Binary alloy on the spinel cation lattice, with V₁, V₂, V₃, V₅′, ε_A and ε_B

The infinite spinel cation lattice has sites (1,1,−3), (3,−1,−1) of type A and (0,0,0), (2,2,0), (2,0,2), (0,2,2) of type B, repeated with periods (4,4,0), (4,0,4) and (0,4,4), with metric R² = x² + y² + z². Each site has an occupation n = 0 or 1, and H = Σ V nᵢnⱼ, counting each pair once, with couplings labelled by symmetry class. A solute atom also costs ε_A on type A and ε_B on type B. A solute atom has n = 1, and a host atom n = 0.

class | R² | example | pairs per site
1 | 8 | (0,0,0) to (2,2,0), B–B | 2
2 | 11 | (−3,1,1) to (0,0,0), A–B | 4
3 | 12 | (−1,3,−1) to (−3,1,1), A–A | 2/3
5′ | 27 | (3,3,3) to (0,0,0), A–B, Δz = ±3 | 4/3

Bound the least energy per site E₀ at each concentration θ from 0 to 1, for (V₁, V₂, V₃, V₅′, ε_A, ε_B) = (−4, 2, 3, 1, 0, 3), (−3, 1, −1, 1, 2, 0), (20, 8, −5, 5, 0, 20), (6, 3, 1, 2, 0, 2), (3, −1, −3, −3, 0, 2) and (6, 5, 2, 2, 5, 0).

With spatial averages θ = ⟨n⟩ and P = ⟨nᵢnⱼ⟩, the energy per site is E = 2V₁P₁ + 4V₂P₂ + (2/3)V₃P₃ + (4/3)V₅′P₅′ + (1/3)ε_A θ_A + (2/3)ε_B θ_B. An inequality that holds in every state of a small cluster can be averaged over all the cluster's symmetry images. That makes it a linear constraint on these moments in any configuration, periodic or not. Below, a, b, c, … are the values on a cluster's sites, in order, and brackets give the classes of their pairs. Coexisting domains of two structures attain the chord between their points (θ, E). Kanamori's method proves a chord to be E₀ by writing E minus the chord as a sum of nonnegative terms. Overall θ = (θ_A + 2θ_B)/3.

For (−4, 2, 3, 1, 0, 3), E = 2θ_B − 8P₁ + 8P₂ + 2P₃ + (4/3)P₅′. A search of periodic cells suggests these structures, with moments (θ_A, θ_B, P₁, P₂, P₃, P₅′):
I: the pure host; (0, 0, 0, 0, 0, 0); θ = 0, E = 0
II: host atoms on type A and solute atoms on type B; (0, 1, 1, 0, 0, 0); θ = 2/3, E = −6
III: host atoms only where x ≡ 3 mod 4 (6-site cell, space group F-43m); (1/2, 1, 1, 1/2, 0, 1/2); θ = 5/6, E = −4/3
IV: the pure solute; (1, 1, 1, 1, 1, 1); θ = 1, E = 16/3

On the pair a (0,0,0), b (2,2,0) [types BB; in class 1], L₁ = ⟨a(1−b)⟩ = θ_B − P₁ ≥ 0.
Chord I–II is exact, as E + 9θ = 8L₁ + 3θ_A + 8P₂ + 2P₃ + (4/3)P₅′ ≥ 0.
On (0,0,0), (3,3,3) [types BA; in class 5′], L₂ = ⟨(1−a)(1−b)⟩ = 1 − θ_A − θ_B + P₅′ ≥ 0.
On (0,0,0), (−3,1,1) [types BA; in class 2], L₃ = ⟨(1−a)(1−b)⟩ = 1 − θ_A − θ_B + P₂ ≥ 0.
Chord II–III is exact, as E − (28θ − 74/3) = (4/3)L₂ + 8L₃ + (22/3)(1 − θ_B) + 8(1 − P₁) + 2P₃ ≥ 0.
On (−1,3,−1), (−3,1,1) [types AA; in class 3], L₄ = ⟨(1−a)(1−b)⟩ = 1 − 2θ_A + P₃ ≥ 0.
Chord III–IV is exact, as E − (40θ − 104/3) = (4/3)L₂ + 8L₃ + 2L₄ + (46/3)(1 − θ_B) + 8(1 − P₁) ≥ 0.

The formation energies E − (16/3)θ are −86/9 (II) and −52/9 (III). A linear program at fixed θ also bounds E₀, starting from the range that the one-site moments leave each term alone (Fréchet's inequalities). At the θ of II and III these already give E₀ ≥ −6 and −4/3, which they attain. The L add nothing there.

For (−3, 1, −1, 1, 2, 0), E = (2/3)θ_A − 6P₁ + 4P₂ − (2/3)P₃ + (4/3)P₅′. The candidates are:
I: θ = 0, E = 0
II: θ = 2/3, E = −6
IV: θ = 1, E = −2/3

On the sites of L₄, L₅ = ⟨a(1−b)⟩ = θ_A − P₃ ≥ 0.
Chord I–II is exact, as E + 9θ = 6L₁ + (2/3)L₅ + 3θ_A + 4P₂ + (4/3)P₅′ ≥ 0.
Chord II–IV is exact, as E − (16θ − 50/3) = (4/3)L₂ + 4L₃ + (2/3)L₅ + (16/3)(1 − θ_B) + 6(1 − P₁) ≥ 0.

For (20, 8, −5, 5, 0, 20), E = (40/3)θ_B + 40P₁ + 32P₂ − (10/3)P₃ + (20/3)P₅′. The candidates are:
I: θ = 0, E = 0
V: solute atoms on type A and host atoms on type B; (1, 0, 0, 0, 1, 0); θ = 1/3, E = −10/3
VI: solute atoms only where x − y + z ≡ 3, 4, 5 mod 8 (6-site cell, space group R-3m); (1, 1/4, 0, 1/4, 1, 1/4); θ = 1/2, E = 29/3
VII: host atoms only where y ≡ 2 mod 4 (6-site cell, space group Imma); (1, 1/2, 1/6, 1/2, 1, 1/2); θ = 2/3, E = 88/3
VIII: host atoms only where x + y − z ≡ 4 mod 8 (6-site cell, space group R-3m); (1, 3/4, 1/2, 3/4, 1, 3/4); θ = 5/6, E = 167/3
IV: θ = 1, E = 266/3

Chord I–V is exact, as E + 10θ = (10/3)L₅ + 20θ_B + 40P₁ + 32P₂ + (20/3)P₅′ ≥ 0.
On the triangle a (0,0,0), b (−3,1,1), c (0,2,2) [types BAB; ac in class 1; ab, bc in 2], the integer N = a+b+c has ⟨N⟩ = θ_A + 2θ_B and ⟨N²⟩ = θ_A + 2θ_B + 2P₁ + 4P₂, so (N−1)(N−2) ≥ 0 gives L₆ = 1 − θ_A − 2θ_B + P₁ + 2P₂ ≥ 0.
Chord V–VI is exact, as E − (78θ − 88/3) = (20/3)L₂ + (40/3)L₃ + (10/3)L₅ + (28/3)L₆ + (92/3)P₁ ≥ 0.
On the regular tetrahedron a (0,0,0), b (2,2,0), c (2,0,2), d (0,2,2) [types BBBB; all pairs in class 1], N = a+b+c+d has ⟨N⟩ = 4θ_B and ⟨N²⟩ = 4θ_B + 12P₁, so (N−1)(N−2) ≥ 0 gives L₇ = 1 − 4θ_B + 6P₁ ≥ 0.
Chord VI–VII is exact, as E − (118θ − 148/3) = (20/3)L₂ + 32L₃ + (20/3)L₇ + (2/3)(1 − θ_A) + (10/3)(1 − P₃) ≥ 0.
On the sites of L₇, N = a+b+c+d has ⟨N⟩ = 4θ_B and ⟨N²⟩ = 4θ_B + 12P₁, so (N−2)(N−3) ≥ 0 gives L₈ = 3 − 8θ_B + 6P₁ ≥ 0.
Chord VII–VIII is exact, as E − (158θ − 76) = (20/3)L₂ + 32L₃ + (20/3)L₈ + 14(1 − θ_A) + (10/3)(1 − P₃) ≥ 0.
On the sites of L₁, L₉ = ⟨(1−a)(1−b)⟩ = 1 − 2θ_B + P₁ ≥ 0.
Chord VIII–IV is exact, as E − (198θ − 328/3) = (20/3)L₂ + 32L₃ + 40L₉ + (82/3)(1 − θ_A) + (10/3)(1 − P₃) ≥ 0.
The formation energies E − (266/3)θ are −296/9 (V), −104/3 (VI), −268/9 (VII) and −164/9 (VIII).

For (6, 3, 1, 2, 0, 2), E = (4/3)θ_B + 12P₁ + 12P₂ + (2/3)P₃ + (8/3)P₅′. The candidates are:
I: θ = 0, E = 0
IX: solute atoms only where x ≡ 1 mod 4 (6-site cell, space group F-43m); (1/2, 0, 0, 0, 0, 0); θ = 1/6, E = 0
V: θ = 1/3, E = 2/3
VI: θ = 1/2, E = 14/3
VII: θ = 2/3, E = 32/3
VIII: θ = 5/6, E = 56/3
IV: θ = 1, E = 86/3

Chord I–IX is exact, as E = (4/3)θ_B + 12P₁ + 12P₂ + (2/3)P₃ + (8/3)P₅′ ≥ 0.
On the tetrahedron a (3,−1,−1), b (0,0,0), c (1,−3,1), d (2,0,2) [types ABAB; bd in 1; ab, ad, bc, cd in 2; ac in 3], N = a+b+c+d has ⟨N⟩ = 2θ_A + 2θ_B and ⟨N²⟩ = 2θ_A + 2θ_B + 2P₁ + 8P₂ + 2P₃, so (N−1)(N−2) ≥ 0 gives L₁₀ = 1 − 2θ_A − 2θ_B + P₁ + 4P₂ + P₃ ≥ 0.
Chord IX–V is exact, as E − (4θ − 2/3) = (2/3)L₁₀ + (34/3)P₁ + (28/3)P₂ + (8/3)P₅′ ≥ 0.
On the tetrahedron a (−1,3,−1), b (0,0,0), c (2,2,0), d (2,0,2) [types ABBB; bc, bd, cd in 1; ab, ac in 2; ad in 5′], N = a+b+c+d has ⟨N⟩ = θ_A + 3θ_B and ⟨N²⟩ = θ_A + 3θ_B + 6P₁ + 4P₂ + 2P₅′, so (N−1)(N−2) ≥ 0 gives L₁₁ = 1 − θ_A − 3θ_B + 3P₁ + 2P₂ + P₅′ ≥ 0.
Chord V–VI is exact, as E − (24θ − 22/3) = (4/3)L₃ + (2/3)L₄ + (8/3)L₆ + (8/3)L₁₁ + (4/3)P₁ ≥ 0.
On a (3,−1,−1), b (0,0,0), c (2,2,0), d (2,0,2), e (0,2,2) [types ABBBB; bc, bd, be, cd, ce, de in 1; ab, ac, ad in 2; ae in 5′], N = a+b+c+d+e has ⟨N⟩ = θ_A + 4θ_B and ⟨N²⟩ = θ_A + 4θ_B + 12P₁ + 6P₂ + 2P₅′, so (N−2)(N−3) ≥ 0 gives L₁₂ = 3 − 2θ_A − 8θ_B + 6P₁ + 3P₂ + P₅′ ≥ 0.
Chord VI–VII is exact, as E − (36θ − 40/3) = (2/3)L₂ + 6L₃ + (2/3)L₄ + 2L₁₂ ≥ 0.
Chord VII–VIII is exact, as E − (48θ − 64/3) = (8/3)L₂ + 12L₃ + (2/3)L₄ + 2L₈ ≥ 0.
Chord VIII–IV is exact, as E − (60θ − 94/3) = (8/3)L₂ + 12L₃ + (2/3)L₄ + 12L₉ + 4(1 − θ_A) ≥ 0.
The formation energies E − (86/3)θ are −43/9 (IX), −80/9 (V), −29/3 (VI), −76/9 (VII) and −47/9 (VIII).

For (3, −1, −3, −3, 0, 2), E = (4/3)θ_B + 6P₁ − 4P₂ − 2P₃ − 4P₅′. The candidates are:
I: θ = 0, E = 0
VI: θ = 1/2, E = −11/3
VII: θ = 2/3, E = −13/3
VIII: θ = 5/6, E = −4
IV: θ = 1, E = −8/3

On the sites of L₃, L₁₃ = ⟨a(1−b)⟩ = θ_B − P₂ ≥ 0.
On the sites of L₂, L₁₄ = ⟨a(1−b)⟩ = θ_B − P₅′ ≥ 0.
On the sites of L₁₂, N = b+c+d+e−a has ⟨N⟩ = −θ_A + 4θ_B and ⟨N²⟩ = θ_A + 4θ_B + 12P₁ − 6P₂ − 2P₅′, so N(N−1) ≥ 0 gives L₁₅ = θ_A + 6P₁ − 3P₂ − P₅′ ≥ 0.
Chord I–VI is exact, as E + (22/3)θ = 2L₅ + (8/3)L₁₃ + (32/9)L₁₄ + (4/9)L₁₅ + (10/3)P₁ ≥ 0.
Chord VI–VII is exact, as E − (−4θ − 5/3) = (4/3)L₅ + L₇ + 4L₁₃ + 4L₁₄ + (2/3)(1 − P₃) ≥ 0.
Chord VII–VIII is exact, as E − (2θ − 17/3) = L₈ + 4L₁₃ + 4L₁₄ + (2/3)(1 − θ_A) + 2(1 − P₃) ≥ 0.
Chord VIII–IV is exact, as E − (8θ − 32/3) = 6L₉ + 4L₁₃ + 4L₁₄ + (8/3)(1 − θ_A) + 2(1 − P₃) ≥ 0.
The formation energies E + (8/3)θ are −7/3 (VI), −23/9 (VII) and −16/9 (VIII).

For (6, 5, 2, 2, 5, 0), E = (5/3)θ_A + 12P₁ + 20P₂ + (4/3)P₃ + (8/3)P₅′. The candidates are:
I: θ = 0, E = 0
X: solute atoms only where x + y + z ≡ 0 mod 8 (6-site cell, space group R-3m); (0, 1/4, 0, 0, 0, 0); θ = 1/6, E = 0
XI: solute atoms only where z ≡ 0 mod 4 (6-site cell, space group Imma); (0, 1/2, 1/6, 0, 0, 0); θ = 1/3, E = 2
XII: solute atoms only where x + y + z ≡ 4 mod 8 (6-site cell, space group R-3m); (0, 3/4, 1/2, 0, 0, 0); θ = 1/2, E = 6
II: θ = 2/3, E = 12
III: θ = 5/6, E = 145/6
IV: θ = 1, E = 113/3

Chord I–X is exact, as E = (5/3)θ_A + 12P₁ + 20P₂ + (4/3)P₃ + (8/3)P₅′ ≥ 0.
On the sites of L₁₂, N = a+b+c+d+e has ⟨N⟩ = θ_A + 4θ_B and ⟨N²⟩ = θ_A + 4θ_B + 12P₁ + 6P₂ + 2P₅′, so (N−1)(N−2) ≥ 0 gives L₁₆ = 1 − θ_A − 4θ_B + 6P₁ + 3P₂ + P₅′ ≥ 0.
On a (−1,3,−1), b (−2,−2,0), c (0,0,0), d (2,2,0), e (−3,1,1), f (2,0,2), g (0,2,2), k (−1,−1,3) [types ABBBABBA], add these lines, whose means follow the arrows:
  −e − 2k → −3θ_A
  −2(c + d + f + g) → −8θ_B
  2(cd + cf + cg + df + dg + fg) → 12P₁
  2(ac + ad + ag + bk + ck + fk + gk) + be + ce + eg → 17P₂
  ek → P₃
  2(af + dk) → 4P₅′
  de + ef − 2ab → 0, in a further class 5, with R² = 27
Over 2⁸ states the least sum is −2, so L₁₇ = 2 − 3θ_A − 8θ_B + 12P₁ + 17P₂ + P₃ + 4P₅′ ≥ 0.
Chord X–XI is exact, as E − (12θ − 2) = (4/3)L₁₆ + (1/3)L₁₇ + (31/3)P₂ + P₃ ≥ 0.
On the sites of L₂, L₁₈ = ⟨b(1−a)⟩ = θ_A − P₅′ ≥ 0.
On a (5,1,1), b (3,3,3), c (0,0,0), d (3,−1,−1) [types AABA; cd in 2; ab, da in 3; bc in 5′], one of a = b, b = c, c ≠ d, d = a must fail. Their failure rates obey 2(2θ_A − 2P₃) + (θ_A + θ_B − 2P₅′) + (1 − θ_A − θ_B + 2P₂) ≥ 1, or L₁₉ = 2θ_A + P₂ − 2P₃ − P₅′ ≥ 0.
On a (3,−1,−1), b (0,0,0), c (2,2,0), d (1,−3,1), e (−3,1,1), f (2,0,2), g (0,2,2), k (−1,−1,3) [types ABBAABBA], add:
  −4(a + k) → −8θ_A
  −4(b + c + f + g) → −16θ_B
  2(bc + bf + bg + cf + cg + fg) → 12P₁
  2(ab + ac + af + bk + eg + fk + gk) + bd + df → 16P₂
  ad + dk → 2P₃
  2(ag + ck) → 4P₅′
  cd − dg → 0, in class 5
  2ak − 2de → 0, in a further class 6, with R² = 32
Over 2⁸ states the least sum is −6, so L₂₀ = 3 − 4θ_A − 8θ_B + 6P₁ + 8P₂ + P₃ + 2P₅′ ≥ 0.
Chord XI–XII is exact, as E − (24θ − 6) = L₁₈ + (1/3)L₁₉ + 2L₂₀ + (11/3)P₂ ≥ 0.
On (0,0,0), (2,2,0), (−1,−1,3) [types BBA; ab in 1; ac in 2; bc in 5′], (a+b+c−1)(a+b+c−2) ≥ 0 gives L₂₁ = 1 − θ_A − 2θ_B + P₁ + P₂ + P₅′ ≥ 0.
Chord XII–II is exact, as E − (36θ − 12) = 7L₆ + 3L₉ + (4/3)L₁₀ + (2/3)L₂₁ + 2P₅′ ≥ 0.
Chord II–III is exact, as E − (73θ − 110/3) = (8/3)L₂ + 20L₃ + 12L₉ + 2(1 − θ_B) + (4/3)P₃ ≥ 0.
Chord III–IV is exact, as E − (81θ − 130/3) = (8/3)L₂ + 20L₃ + (4/3)L₄ + 12L₉ + (22/3)(1 − θ_B) ≥ 0.
The formation energies E − (113/3)θ are −113/18 (X), −95/9 (XI), −77/6 (XII), −118/9 (II) and −65/9 (III).

The searches whose results were kept took 1 s.